Electron capture from Li²⁺ (n = 3) into Cl¹⁶⁺ (n = 12)

An electron in ℝ³ has H = −½Δ − 17/r_A − 3/r_B in atomic units, with A and B fixed R apart. In ξ = (r_A+r_B)/R and η = (r_B−r_A)/R, the level 14rσ of ClLi¹⁹⁺ has axial angular momentum m = 0, no node in ξ and 13 nodes in η, and 15tσ has one more in η (the names are those of the united atom). How close do their energies E come for 25 ≤ R ≤ 35?

Bounds are rounded outwards (lower ones down, upper ones up). Percentages and the tables' bounds on the gap come from the printed numbers.

A's n = 12 parabolic state with n₁ = 0, n₂ = 11 has E ≈ −1.003 − 3/R − 594/(17R²) − 435.7/R³, and B's n = 3 state with n₂ = 2 has E ≈ −1/2 − 17/R − 51/R² − 136/R³. To order 1/R these uncertified curves meet at 14/(145/288) = 27.8, and with all their terms at 28.2. Their combinations have 11 + 2 = 13 or 14 nodes in η.

With E = −2p²/R², 2r_Ar_B(H−E) is the sum of X = −∂(ξ²−1)∂ + p²(ξ²−1) − 20Rξ on ξ > 1 and Y = −∂(1−η²)∂ + p²(1−η²) − 14Rη on |η| < 1. Both levels use X's lowest eigenvalue α, with Y's 14th or 15th β. Those never coincide, so 14rσ and 15tσ can't cross. As α + β grows with p and vanishes at a level, the level is above a trial energy exactly when α + β > 0 there. On Laguerre and Legendre series, X and Y are diagonal plus a sum of squares. Dropping the squares beyond a cut gives exact floors under α and β, and zeroing the coefficients beyond it gives ceilings.
At R = 27.8 and p = 21.5, 14rσ has α ≤ −527 and β ≤ 525, so α + β ≤ −2, and 15tσ has α ≥ −527.2 and β ≥ 528.3, so α + β ≥ 1.1. In Y, 462.3(1−η²) − 389.2η crests at η = −0.42 with the value 544.2, 19.8 above 14rσ's β ≈ 524.4, so the electron has to tunnel from B to A.

At 27.8, cuts at N Laguerre and L Legendre terms give:
N | L | 14rσ | 15tσ | apart by at least | time
3 | 23 | [−3.65, −1.15] | [−2.68, −1.05] | overlap | 10 ms
3 | 26 | [−1.86, −1.19] | [−1.76, −1.12] | overlap | 10 ms
3 | 29 | [−1.40, −1.19] | [−1.23, −1.17] | overlap | 20 ms
3 | 32 | [−1.217, −1.203] | [−1.196, −1.188] | 0.007 | 20 ms
3 | 35 | [−1.2074, −1.2056] | [−1.1929, −1.1905] | 0.0127 | 20 ms
4 | 38 | [−1.2059, −1.2057] | [−1.1907, −1.1905] | 0.015 | 20 ms

From 25 to 35 the two trade places. The last column has each one's probability (uncertified) of being on B's side of the crest in Y's potential.
R | 14rσ | 15tσ | gap ≤ | on B
25 | [−1.294, −1.293] | [−1.238, −1.237] | 0.057 | 0.77, 0.23
27 | [−1.227, −1.226] | [−1.206, −1.205] | 0.022 | 0.60, 0.38
27.8 | [−1.20580, −1.20579] | [−1.19060, −1.19059] | 0.0153 | 0.28, 0.70
28.5 | [−1.194, −1.193] | [−1.174, −1.173] | 0.021 | 0.07, 0.91
30 | [−1.175, −1.174] | [−1.137, −1.136] | 0.039 | <0.01, 0.98
35 | [−1.14, −1.13] | [−1.04, −1.03] | 0.11 | <0.01, >0.99

A table says nothing between its rows, but the product RE falls as R grows, by the virial theorem. So on a stretch [x, y] the gap is at least (y × 15tσ's floor at y − x × 14rσ's ceiling at x)/y. For instance,
on [32.3, 35], (32.3×1.153 − 35×1.035)/35 ≥ 0.0290;
on [30.7, 32.3], (30.7×1.167 − 32.3×1.085)/32.3 ≥ 0.0241;
on [29.7, 30.7], (29.7×1.177 − 30.7×1.12)/30.7 ≥ 0.0186;
on [27.88, 28.07], (27.88×1.2041 − 28.07×1.1845)/28.07 ≥ 0.0114;
on [27.7, 27.88], (27.7×1.2079 − 27.88×1.1889)/27.88 ≥ 0.0112;
on [27.5, 27.7], (27.5×1.2127 − 27.7×1.1928)/27.7 ≥ 0.0111;
on [25.2, 26.29], (25.2×1.286 − 26.29×1.218)/26.29 ≥ 0.0146;
on [25, 25.2], (25×1.293 − 25.2×1.235)/25.2 ≥ 0.0477.
15 stretches prove a gap of at least 0.0100, 29 stretches (0.9 s) prove 0.0140, and 67 stretches (2.0 s) prove 0.0150. So the least gap is in [0.0150, 0.0153], which fixes it to 2.0%; its top end is 3.1% of Li²⁺'s n = 3 binding energy.

The slopes of the two series differ by 14/R² + 32.1/R³ − 899/R⁴ = 0.0181 at R = 27.8. With that, Landau–Zener theory (no bound) gives even odds of capture in one passage at the radial speed π(0.0153)²/(2 ln 2 × 0.0181) = 0.029.